A two-electron GaAs quantum dot in a magnetic field

Two electrons move in a continuous plane with ħω₀ = 3 meV of parabolic confinement and a perpendicular field of 0.8 T. GaAs is modelled by one band with m* = 0.067, dielectric constant 12.4 and |g*| = 0.44, taking 1 hartree = 27211.4 meV and μ_B = 0.057884 meV/T as exact. Is the ground state a singlet or a triplet?

Bounds on ε, on energies and on the fields at which levels change order are rounded outwards (lower ones down, upper ones up). Percentages come from the printed bounds.

In meV, ½ħω_c = 0.057884 × 0.8/0.067 = 0.69115, ħω = √(3² + 0.69115²) = 3.0786, and the effective hartree is 27211.4 × 0.067/12.4² = 11.857. So the relative motion is p² + r²/4 + λ/r with λ = √(11.857/3.0786) = 1.9625. If λ/r raises its lowest level of angular momentum m by ε, the energy is 3.0786(2 + m + ε) − 0.69115m, less 0.44 × 0.057884 × 0.8 = 0.02038 for the triplets of odd m. Only m ≥ 0 can win.

In the free state, Bazley gives ε ≥ min(λ/⟨r⟩, 2), and first order ε ≤ λ⟨r⟩/(2m + 1). The tangent 1/r ≥ 3/2a − r²/2a³ leaves an oscillator.
m | ⟨r⟩ | Bazley | a | tangent | first order
0 | √(π/2) | 1.565 | 1.8 | 1.6354 + 1(√0.3270 − 1), so 1.207 | 2.460
1 | (3/2)√(π/2) | 1.043 | 2.2 | 1.3381 + 2(√0.6314 − 1), so 0.927 | 1.230
2 | (15/8)√(π/2) | 0.835 | 2.6 | 1.1322 + 3(√0.7767 − 1), so 0.776 | 0.923

Now let f be that state times n powers of r. Rayleigh–Ritz gives upper bounds, and the inner projection λ/r ≥ λ|g⟩⟨g|r|g⟩⁻¹⟨g|, on the functions g = (free Hamiltonian − energy)f, gives lower ones.
m | at λ = 0 | simple bounds | n = 8
0 | 6.157 | [10.975, 13.731] | [11.37935, 11.37936]
1 | 8.524 | [11.735, 12.311] | [11.97872, 11.97873]
2 | 10.932 | [13.502, 13.774] | [13.64955, 13.64956]
The tangent at a = 2.9 puts m = 3 above 15.389 even with the Zeeman term, and rises by about 2.1 for each further m. So the ground state is the m = 0 singlet, with the m = 1 triplet 0.59936 to 0.59938 meV higher. Of the listed m, the simple bounds would leave m = 0 and 1 open.

The first five m have these energies at other fields, where a higher m may lie lower.
B (T) | ħω | λ | m = 0 | m = 1 | m = 2 | m = 3 | m = 4
0 | √(9 + 0²) = 3.000 | 1.988 | [11.138, 11.139] | [12.406, 12.407] | [14.681, 14.682] | [17.273, 17.274] | [20.006, 20.007]
0.2 | √(9 + 0.1728²) = 3.005 | 1.986 | [11.153, 11.154] | [12.246, 12.247] | [14.357, 14.358] | [16.776, 16.777] | [19.346, 19.347]
0.4 | √(9 + 0.34558²) = 3.0198 | 1.982 | [11.199, 11.200] | [12.122, 12.123] | [14.078, 14.079] | [16.333, 16.334] | [18.749, 18.750]
1.2 | √(9 + 1.037²) = 3.174 | 1.933 | [11.670, 11.671] | [11.966, 11.967] | [13.383, 13.384] | [15.069, 15.070] | [16.962, 16.963]
1.6 | √(9 + 1.382²) = 3.303 | 1.895 | [12.062, 12.063] | [12.074, 12.075] | [13.266, 13.267] | [14.716, 14.717] | [16.396, 16.397]
2.4 | √(9 + 2.073²) = 3.647 | 1.803 | [13.096, 13.097] | [12.590, 12.591] | [13.408, 13.409] | [14.465, 14.466] | [15.802, 15.803]

These selected pairs of levels provably change order:
m | n | between (T) | width/upper end | time
0 and 1 | 2 | 1.56 and 1.67 | 6.6% | 0.25 s
0 and 1 | 3 | 1.61739 and 1.61807 | 0.042% | 0.22 s
0 and 1 | 4 | 1.61754 and 1.61757 | 0.0019% | 0.23 s
0 and 1 | 6 | 1.61754 and 1.61755 | 0.00062% | 0.23 s
1 and 3 | 8 | 5.76120 and 5.76121 | 0.00017% | 0.27 s
1 and 2 | 8 | 5.23950 and 5.23951 | 0.00019% | 0.26 s